A local average in the hard-core lattice gas on the edge-decorated honeycomb lattice

The infinite edge-decorated honeycomb lattice has sites A to E in each cell (x,y). The bonds are A–B, A–C, A–E(0,−1), B–D(−1,0), C–D, D–E and their translates, where a bare letter means cell 0. Each site holds n = 0 or 1 particles. The Boltzmann weight has a factor (1 − nᵢnⱼ) for each bond and (2/3)^nᵢ for each site. Bound ⟨nᵢ⟩ on site B, averaged over the lattice's symmetries, in any periodic Gibbs state.

Bounds are rounded outwards (lower ones down, upper ones up), and the gaps between them come from the printed numbers.

Averaging over lattice symmetries keeps a state Gibbs. In a Gibbs state any finite set of free sites has Boltzmann probabilities given its boundary (the Dobrushin–Lanford–Ruelle equations), but the boundary's distribution is unknown. So any quantity's average lies between its least and greatest conditional mean, and terms that average to zero by symmetry may be added to it first. The tables give these conditional means, with one boundary state for each distinct row of means, and in each ⟨X⟩ is the wanted average. Boundary states that break an exclusion, or leave the free sites no allowed state, cannot occur and are left out.

Let site 0 = B be free, with the boundary 1 = A, 2 = D(−1,0). Take X = n₀.
boundary | odds 0:1 | X
00 | 3:2 | 2/5
01 | 1:0 | 0
X is least at 01, so ⟨X⟩ ≥ 0. X is greatest at 00, so ⟨X⟩ ≤ 2/5.

Let sites 0 = A and 1 = B be free, with the boundary 2 = C, 3 = E(0,−1), 4 = D(−1,0). Take X = n₁, Y = n₀, V = n₄ and W = (n₂ + n₃)/2. By symmetry ⟨Y⟩ = ⟨V⟩ and ⟨X⟩ = ⟨W⟩.
boundary | odds 00:01:10 | X | Y | V | W | X − (3/8)(Y − V) + (3/20)(X − W) | X − (6/11)(Y − V) + (7/10)(X − W)
000 | 3:2:2 | 2/7 | 2/7 | 0 | 0 | 31/140 | 0.3299
001 | 3:0:2 | 0 | 2/5 | 1 | 0 | 0.225 | 0.327
010 | 3:2:0 | 2/5 | 0 | 0 | 1/2 | 0.385 | 33/100
011 | 1:0:0 | 0 | 0 | 1 | 1/2 | 0.300 | 0.195
110 | 3:2:0 | 2/5 | 0 | 0 | 1 | 0.310 | −0.020
111 | 1:0:0 | 0 | 0 | 1 | 1 | 0.225 | −0.155
X − (3/8)(Y − V) + (3/20)(X − W) is least at 000, so ⟨X⟩ ≥ 31/140. X − (6/11)(Y − V) + (7/10)(X − W) is greatest at 010, so ⟨X⟩ ≤ 33/100.

Let sites 0 = D(−1,0), 1 = A and 2 = B be free, with the boundary 3 = C(−1,0), 4 = E(−1,0), 5 = C, 6 = E(0,−1). Take X = n₂, Y = (n₃ + n₄ + n₅ + n₆)/4, V = (n₂n₃ + n₂n₄ + n₂n₅ + n₂n₆)/4 and W = (n₃n₄ + n₅n₆)/2. By symmetry ⟨X⟩ = ⟨Y⟩ and ⟨V⟩ = ⟨W⟩.
boundary | odds 000:001:010:100:110 | X | Y | V | W | X + (6/13)(X − Y) − (7/26)(V − W) | X + (41/83)(X − Y) − (19/62)(V − W)
0000 | 9:6:6:6:4 | 6/31 | 0 | 0 | 0 | 114/403 | 0.289
0001 | 3:2:0:2:0 | 2/7 | 1/4 | 1/14 | 0 | 0.283 | 0.281
0011 | 3:2:0:2:0 | 2/7 | 1/2 | 1/7 | 1/2 | 0.283 | 0.289
0101 | 3:2:0:0:0 | 2/5 | 1/2 | 1/5 | 0 | 0.300 | 0.28931
0111 | 3:2:0:0:0 | 2/5 | 3/4 | 3/10 | 1/2 | 0.292 | 0.288
1111 | 3:2:0:0:0 | 2/5 | 1 | 2/5 | 1 | 0.285 | 0.287
X + (6/13)(X − Y) − (7/26)(V − W) is least at 0000, so ⟨X⟩ ≥ 114/403. X + (41/83)(X − Y) − (19/62)(V − W) is greatest at 0101, so ⟨X⟩ ≤ 0.2894.

Let sites 0 = A, 1 = B and 2 = C be free, with the boundary 3 = E(0,−1), 4 = D(−1,0), 5 = D. Take X = (n₁ + n₂)/2, Y = n₀, V = (n₄ + n₅)/2 and W = n₃. By symmetry ⟨Y⟩ = ⟨V⟩ and ⟨X⟩ = ⟨W⟩.
boundary | odds 000:001:010:011:100 | X | Y | V | W | X − (10/19)(Y − V) + (7/36)(X − W) | X − (9/19)(Y − V) + (11/60)(X − W)
000 | 9:6:6:4:6 | 10/31 | 6/31 | 0 | 0 | 0.2834 | 0.290
001 | 3:0:2:0:2 | 1/7 | 2/7 | 1/2 | 0 | 0.2834 | 0.271
011 | 3:0:0:0:2 | 0 | 2/5 | 1 | 0 | 0.316 | 0.284
100 | 9:6:6:4:0 | 2/5 | 0 | 0 | 1 | 17/60 | 0.290
101 | 3:0:2:0:0 | 1/5 | 0 | 1/2 | 1 | 0.308 | 0.290
111 | 1:0:0:0:0 | 0 | 0 | 1 | 1 | 0.332 | 331/1140
X − (10/19)(Y − V) + (7/36)(X − W) is least at 100, so ⟨X⟩ ≥ 17/60. X − (9/19)(Y − V) + (11/60)(X − W) is greatest at 111, so ⟨X⟩ ≤ 331/1140.

Using every such identity gives a linear program for the boundary states' probabilities. Each row below adds one set of free sites, which replaces any that it contains. Gaps are relative to |⟨nᵢ⟩|, which is 0.286 at the last row's midpoint.
region added | unknowns | ⟨nᵢ⟩ ≥ | ⟨nᵢ⟩ ≤ | gap | time
each single site | 7 | 0.117 | 0.400 | 99% | 0.01 s
A, B | 6 | 0.2809 | 0.2897 | 3.1% | <0.01 s
A, B, C | 6 | 0.2851 | 0.2891 | 1.4% | <0.01 s
D(−1,0), A, B | 13 | 0.2851 | 0.2891 | 1.4% | 0.01 s
E(0,−1), A, B, C | 11 | 0.2858 | 0.2891 | 1.2% | 0.01 s
C(−1,0), D(−1,0), A, B, C | 14 | 0.28590 | 0.28652 | 0.22% | 0.02 s
C(−1,0), D(−1,0), E(−1,0), A, B, C | 16 | 0.28607 | 0.28629 | 0.077% | 0.02 s
E(0,−1), C(−1,0), D(−1,0), E(−1,0), A, B, C | 7 | 0.28607 | 0.28629 | 0.077% | <0.01 s
E(1,−2), C(0,−1), D(0,−1), E(0,−1), A(1,−1), B(1,−1), A, B | 27 | 0.28607 | 0.28629 | 0.077% | 0.04 s
E(0,−1), E(1,−1), A, B, C, D, A(1,0), B(1,0), C(1,0) | 47 | 0.286109 | 0.286138 | 0.010% | 0.1 s

In row 10, the range is [0.2131, 0.3497] from one region and its own symmetries alone, [0.2861, 0.2862] with identities between single sites and the same with those between pairs. The largest shifts, in total variation, that each neighbour alone can cause in a site's distribution sum to as much as 3×2/5 = 1.20, so Dobrushin's criterion does not apply. With the weight (2/3)^(nᵢ) changed to w^(nᵢ), row 10 gives [0.1868, 0.1869] at w = 1/3, [0.2407, 0.2408] at w = 1/2, [0.3186, 0.3187] at w = 4/5 and [0.3357, 0.3358] at w = 7/8.